Error bounds on the spatial extent of BeBr

BeBr has a bond of 1.98 Å, with z pointing from Be to Br. Ĥ is the Coulomb Hamiltonian of 9 electrons (30 more are frozen) in 8 orbitals: 8σ² 9σ² 4π⁴ 10σ¹ of Hartree–Fock (ROHF) in cc-pVTZ, and the 3 virtual combinations closest to the ANO-RCC-MB space. Its rounded integrals define a finite-basis problem, not the continuum one. Energies are in mEh, with totals counted from E(ROHF) = −2587.131 Eh. The spin-averaged Fock levels are 8σ −1003 (84% on Br), 9σ −505 (85% on Br), 4π −430 (93% on Br), 10σ −135 (99% on Be), 5π 115 (93% on Be) and 11σ 327 (71% on Be). Percentages are uncertified weights of orbitals on atoms and, below, of vectors in excitations i → a of the ROHF determinant (only the largest are listed).

ψ is the lowest of 616 ²A₁ states (in C₂v), and A is the spatial extent, Σr² over the 9 active electrons, about the centre of nuclear charge (in a₀²). Operators are projected on these states. Atomic orbitals are the valence ANO-RCC-MB functions, projected on the active orbitals and Löwdin-orthogonalized. Enclose ⟨A⟩ in ψ from the means E, a and standard deviations σ, Δ of Ĥ, A in trial states φ: Ritz vectors in the Hartree–Fock determinant's Krylov spaces. A sharp floor under the second level may be used. Bounds are rounded outwards. Widths are taken from the printed bounds; other table entries, intermediate steps and diagnostics use unrounded values.

As an exception, ratios quoted in the text come from the printed numbers. Bounds on sin θ are rounded up, and the worst-case cos θ down.

The one-electron matrix of A has the rounded eigenvalues 2.7, 5.3 (×2), 5.5, 11.9, 20.4 (×2), 30.6. Filling the unrounded ones from either end with 5 up spins and 4 down spins gives A₋ = 49 ≤ A ≤ A₊ = 173. Shell by shell, ROHF gives 2×3.682 (8σ) + 2×5.715 (9σ) + 4×5.820 (4π) + 28.340 (10σ) ≈ 70.4. The determinant's Δ² = 6.16² (10σ → 11σ) + 4×2.70² (4π → 5π) + 2×2.21² (8σ → 11σ) + 2.09² (9σ → 10σ) + 2×0.989² (9σ → 11σ) + 0.924² (8σ → 10σ) ≈ 9.17², and its σ² = 131² is 26% 9σ 4π → 5π 11σ, 15% 9σ² → 11σ² and 15% 4π² → 5π². The second ²A₁ level (46% 9σ → 10σ), rounded down, is β = 229. A verified Cholesky factorization of Ĥ − β plus a rank-one term proves that only ψ lies below it (this step needs the whole matrix, and is not timed below).

Write ψ = φ cos θ + χ sin θ, with χ ⊥ φ. Any admixture of levels above β adds to the spread of φ's energy, so (Temple, Eckart) tan θ ≤ σ/(β − E), which for Krylov 2 is 60.44/(229 + 13.6): at worst, sin θ = 0.2418 and cos θ = 0.9703. If B ⪰ 0 has mean b in φ, Cauchy–Schwarz gives ⟨B⟩ ≥ ⟨ψ|B|φ⟩²/b ≥ (b cos θ − Δ sin θ)²/b for a positive bracket (Weinhold). Here a = 70.6 and Δ = 8.805. For B = A − 49 the bracket is 21.6×0.9703 − 8.805×0.2418 = 18.8, so ⟨A⟩ ≥ 49 + 18.8²/21.6 ≈ 65. For B = 173 − A the bracket is 102.4×0.9703 − 8.805×0.2418 = 97.2, so ⟨A⟩ ≤ 173 − 97.2²/102.4 ≈ 81.

The same steps for each trial state, with the milliseconds taken to find it, give:
φ | dimension | ms | E | σ | a | Δ | sin θ ≤ | lower | upper
ROHF | 1 | <0.1 | 0.0 | 131 | 70.4 | 9.17 | 0.497 | 58 | 104
Krylov 2 | 2 | 0.4 | −13.6 | 60.4 | 70.6 | 8.81 | 0.242 | 65 | 81
Krylov 4 | 4 | 0.7 | −16.7 | 29.8 | 70.9 | 8.80 | 0.121 | 68.5 | 74.5
Krylov 6 | 6 | 1 | −17.4 | 17.7 | 71.1 | 8.92 | 0.0719 | 69.7 | 73.0
Krylov 8 | 8 | 1 | −17.5 | 8.83 | 71.2 | 9.02 | 0.0359 | 70.5 | 72.0
Krylov 12 | 12 | 2 | −17.6 | 1.52 | 71.20 | 9.09 | 0.00618 | 71.08 | 71.32
Krylov 16 | 16 | 3 | −17.6 | 0.203 | 71.197 | 9.09 | 0.000823 | 71.182 | 71.213
Krylov 24 | 24 | 4 | −17.6 | 0.0103 | 71.1949 | 9.09 | 4.16×10⁻⁵ | 71.1941 | 71.1957

The ROHF value, 70.41603, is first excluded by Krylov 8, and Krylov 24 proves that correlation in this space raises ⟨A⟩ by 0.7780 to 0.7797 a₀². The width at Krylov 24 is 0.21% of 0.779, the distance from ROHF's 70.416 to the uncertified true 71.195.

Diagonalization (uncertified) gives E₀ = −17.58 and ⟨A⟩ = 71.19508, and locates the slack. For some of the trial states, the table compares the bound on sin θ that an exact E₀ would allow with the true value, and then shows what the error χ is made of and how much it changes ⟨A⟩:
φ | E − E₀ | Eckart's √((E − E₀)/(β − E₀)) | true sin θ | χ | unsigned cosine of χ and (A − a)φ | linear term, sin 2θ ⟨χ, Aφ⟩ | ⟨A⟩ − a
Krylov 2 | 4.0 | 0.13 | 0.093 | 58% singles | 0.32 | 0.52 | 0.58
Krylov 4 | 0.92 | 0.061 | 0.049 | 83% singles | 0.30 | 0.26 | 0.28
Krylov 6 | 0.22 | 0.030 | 0.021 | 87% singles | 0.22 | 0.082 | 0.088
Krylov 8 | 0.045 | 0.014 | 0.0086 | 74% singles | 0.083 | 0.013 | 0.014
Krylov 12 | 0.0013 | 0.0024 | 0.0013 | 51% doubles | 0.31 | −0.0072 | −0.0072

At Krylov 4, the bound on sin θ is 2.5 times the truth: it allows for an error only 247 above E₀, while the root-mean-square excitation is 607.

With Krylov 24's sin θ ≤ 4.16×10⁻⁵, other observables are bounded too:
observable | range | ROHF | a | Δ | lower | upper
Be–Br spin correlation, the scalar product of the valence spins on the two atoms | [−4.5, 0] | −0.4947 | −0.59672 | 0.732 | −0.59679 | −0.59666
dipole moment μ_z, Σqz over all charges q, about the centre of nuclear charge (in D) | [−13.4, 62.9] | −1.14 | −0.5557 | 6.05 | −0.5562 | −0.5551

Varying Be–Br, with new orbitals, Krylov 24 gives:
Be–Br | β − E | σ | sin θ ≤ | range | a | Δ | lower | upper
1.70 Å | 300 | 0.00569 | 1.90×10⁻⁵ | [47, 153] | 65.75678 | 8.01 | 65.75647 | 65.75709
1.98 Å | 247 | 0.0103 | 4.16×10⁻⁵ | [49, 173] | 71.1949 | 9.09 | 71.1941 | 71.1957
2.30 Å | 179 | 0.0792 | 0.000444 | [52, 201] | 77.650 | 10.6 | 77.640 | 77.660
2.70 Å | 105 | 0.539 | 0.00511 | [57, 244] | 86.83 | 13.3 | 86.69 | 86.97
3.20 Å | 58 | 1.82 | 0.0315 | [65, 310] | 103.6 | 17.8 | 102.4 | 105.0

So ⟨A⟩ rises at each step from 1.70 Å to 3.20 Å.